Moment hierarchy for the transverse-field Ising ferromagnet on an eight-coordinated tetragonal net, J = (−1, −0.8, −0.6), h = 2.5

Spins 1/2 with Pauli matrices X, Y, Z sit on an infinite eight-coordinated tetragonal net. Its 3D cell has four sites (A1 to A4), and A2(0,−1,0) is A2 shifted by (0,−1,0) cells. Each cell's 16 bonds form three symmetry classes:
class 1, J₁ = −1: A1–A2(0,−1,0), A1–A2(−1,−1,−1), A3–A4(−1,0,0), A3–A4(0,0,1) (making chains)
class 2, J₂ = −0.8: A1–A2, A1–A2(−1,−1,0), A3–A4, A3–A4(0,1,1) (making chains)
class 3, J₃ = −0.6: A1–A3, A1–A3(−1,−1,−1), A1–A4, A1–A4(−1,0,0), A2–A3, A2–A3(0,0,−1), A2–A4, A2–A4(0,1,0) (making a connected net)
H = Σ J ZᵢZⱼ − h Σ Xᵢ counts each bond once, with h = 2.5. Bound the ground-state energy per site, e.

Bounds and proved ranges are rounded outwards (lower ends down, upper ends up). Gaps and percentages come from the printed numbers.

Let z₁, z₂, z₃ be the means of ⟨ZZ⟩ over each class and x that of ⟨X⟩ over the sites. Then e = −z₁ − 0.8 z₂ − 1.2 z₃ − 2.5 x. Squares give a first bound. Products are symmetrized, so that anticommuting strings cancel, and a string outside H is bounded by ±1.
Call A1 site 0 and A2(0,−1,0), A2(−1,−1,−1), A2, A2(−1,−1,0), A3, A4, A4(−1,0,0), A3(−1,−1,−1) sites 1 to 8, with T₁ = Z₀Z₁+Z₀Z₂, T₂ = Z₀Z₃+Z₀Z₄, T₃ = Z₀Z₅+Z₀Z₆+Z₀Z₇+Z₀Z₈ and T₄ = X₀. For V = −1.64 + 0.21 T₁ + 0.18 T₂ + 0.14 T₃ + T₄,
  0 ≤ V² = 2.6896 − 0.6888 T₁ − 0.5904 T₂ − 0.4592 T₃ − 3.28 T₄ + 0.0441 T₁² + 0.0756 T₁T₂ + 0.0588 T₁T₃ + 0.42 T₁T₄ + 0.0324 T₂² + 0.0504 T₂T₃ + 0.36 T₂T₄ + 0.0196 T₃² + 0.28 T₃T₄ + T₄².
On average T₁ = 2z₁, T₂ = 2z₂, T₃ = 4z₃, T₄ = x, T₁² ≤ 4, T₁T₂ ≤ 4, T₁T₃ ≤ 6 + 2z₃, T₁T₄ = 0, T₂² ≤ 4, T₂T₃ ≤ 4 + 4z₃, T₂T₄ = 0, T₃² ≤ 10 + 2z₁ + 4z₂, T₃T₄ = 0 and T₄² = 1, so −1.3384 z₁ − 1.1024 z₂ − 1.5176 z₃ − 3.28 x ≥ −5.0484.
Multiplying by 0.7257 gives e ≥ −3.66363 + R, with the remainder R = −0.02873 z₁ + 0.00002 z₂ − 0.09868 z₃ − 0.11971 x (rounded away from zero). Since z₁ ≤ 1, z₂ ≥ −1, z₃ ≤ 1 and x ≤ 1, R ≥ −0.24714. So e ≥ −3.9108.

Any state bounds e from above. These repeat a unit along the given cell vectors, perhaps with commuting or disjoint gates on top, so that interval arithmetic can evaluate them on the infinite lattice.
optimized unit | repeated by | e ≤
four unentangled spins | (1,0,0) (0,1,0) (0,0,1) | −3.5208
four spins with 16 commuting gates exp(−iθSᶻSᶻ), one a bond, in local axes | (1,0,0) (0,1,0) (0,0,1) | −3.5243
one 16-site cluster | (2,0,2) (1,1,0) (0,1,1) | −3.5226
one 16-site cluster joined by four 4-site gates | (2,1,1) (1,−1,1) (0,1,1) | −3.5236

The matrix ⟨P†Q⟩ over any list of operators is positive semidefinite in every state. A ground state averaged over symmetries keeps its energy, so entries can be equated under translations and 8 point operations, and many vanish or coincide by spin symmetries and time reversal. Optimizing over the remaining entries, or moments, is a semidefinite program, whose dual certificate is verified in interval arithmetic. The list is centred on A1, with 1 included, and reach is the sum of an operator's sites' distances from the centre, in bonds. For example, with A1, A2(0,−1,0), A2, A3 as sites 0 to 3, the matrix's real part includes
P \ Q | Z₀ | Z₁ | Z₂ | Z₃ | iY₀
Z₀ | 1 | z₁ | z₂ | z₃ | x
Z₁ | z₁ | 1 | ⟨Z₁Z₂⟩ | ⟨Z₁Z₃⟩ | 0
Z₂ | z₂ | ⟨Z₁Z₂⟩ | 1 | z₃ | 0
Z₃ | z₃ | ⟨Z₁Z₃⟩ | z₃ | 1 | 0
iY₀ | x | 0 | 0 | 0 | 1

rung | operators added (how many) | moments | e ≥ | relative gap to −3.5243 | uncertified z₁, z₂, z₃, x | seconds
1 | X, Y, Z to reach 1 (27); H's own bond strings to reach 1 (8) | 61 | −3.5849 | 1.7% | 0.81, 0.81, 0.80, 0.47 | <0.1
2 | X, Y, Z to reach 2 (117); H's own bond strings to reach 2 (17) | 365 | −3.5494 | 0.71% | 0.82, 0.82, 0.82, 0.44 | 0.2
3 | other Pauli strings on bonds to reach 1 (64) | 954 | −3.5319 | 0.22% | 0.82, 0.82, 0.82, 0.43 | 0.8
4 | X, Y, Z to reach 3 (309); H's own bond strings to reach 3 (55); other Pauli strings on bonds to reach 2 (136) | 4153 | −3.5276 | 0.094% | 0.82, 0.82, 0.82, 0.43 | 32

Starting from rung 3's −3.5319, each group of operators is either dropped or extended by one shell, and the extensions' gains were used to choose rung 4:
operators | e ≥ if dropped | next reach (how many) | moments | e ≥ if extended
X, Y, Z | −3.5463 | 3 (309) | 2450 | −3.5293
H's own bond strings | −3.5319 | 3 (55) | 1547 | −3.5318
other Pauli strings on bonds | −3.5494 | 2 (136) | 1676 | −3.5294
Dropping other Pauli strings on bonds costs most, 0.0175 or 230% of that rung's gap.

Rung 4 raises the −3.9108 worked out above to −3.5276, with a separate certificate that isn't printed. So −3.5276 ≤ e ≤ −3.5243, which is 0.0035 to 0.0068 below the unentangled state's −3.5208. Quantum Monte Carlo on 864 sites at temperature 1/10 gives an uncertified −3.5244 ± 0.0007. Minimizing and maximizing a mean under rung 3 and e ≤ −3.5243 bounds it too.
symmetry-averaged mean | rung 4, uncertified | best trial state | proved range
z₁ | 0.821 | 0.824 | 0.772 to 0.861
z₂ | 0.820 | 0.823 | 0.771 to 0.860
z₃ | 0.820 | 0.822 | not run
x | 0.427 | 0.422 | 0.378 to 0.483
ZZ on A1–A3(0,0,−1) (2 steps) | 0.817 | not run | 0.765 to 0.859
ZZ on A1–A3(0,−1,0) (2 steps) | 0.817 | not run | 0.763 to 0.859
ZZ on A1–A2(0,−1,−1) (3 steps) | 0.817 | not run | 0.757 to 0.861
ZZ on A1–A1(0,1,1) (3 steps) | 0.816 | not run | not run
ZZ on A1–A3(1,0,−1) (4 steps) | 0.816 | not run | not run

At other values of h, rung 3 and a state with commuting gates, its repeating unit and angles chosen afresh for each row, give these bounds, beside the rung's uncertified means:
h | e ≥ | e ≤ | relative gap | z₁ | z₂ | z₃ | x | ZZ on A1–A3(0,0,−1)
1 | −3.0840 | −3.0834 | 0.019% | 0.97 | 0.97 | 0.97 | 0.17 | 0.97
1.5 | −3.1899 | −3.1879 | 0.063% | 0.94 | 0.94 | 0.94 | 0.25 | 0.94
2 | −3.3388 | −3.3347 | 0.12% | 0.89 | 0.89 | 0.88 | 0.34 | 0.88
3 | −3.7698 | −3.7573 | 0.33% | 0.74 | 0.74 | 0.73 | 0.52 | 0.73
3.5 | −4.0533 | −4.0346 | 0.46% | 0.64 | 0.64 | 0.63 | 0.61 | 0.62
4.5 | −4.7593 | −4.7272 | 0.68% | 0.39 | 0.39 | 0.38 | 0.80 | 0.35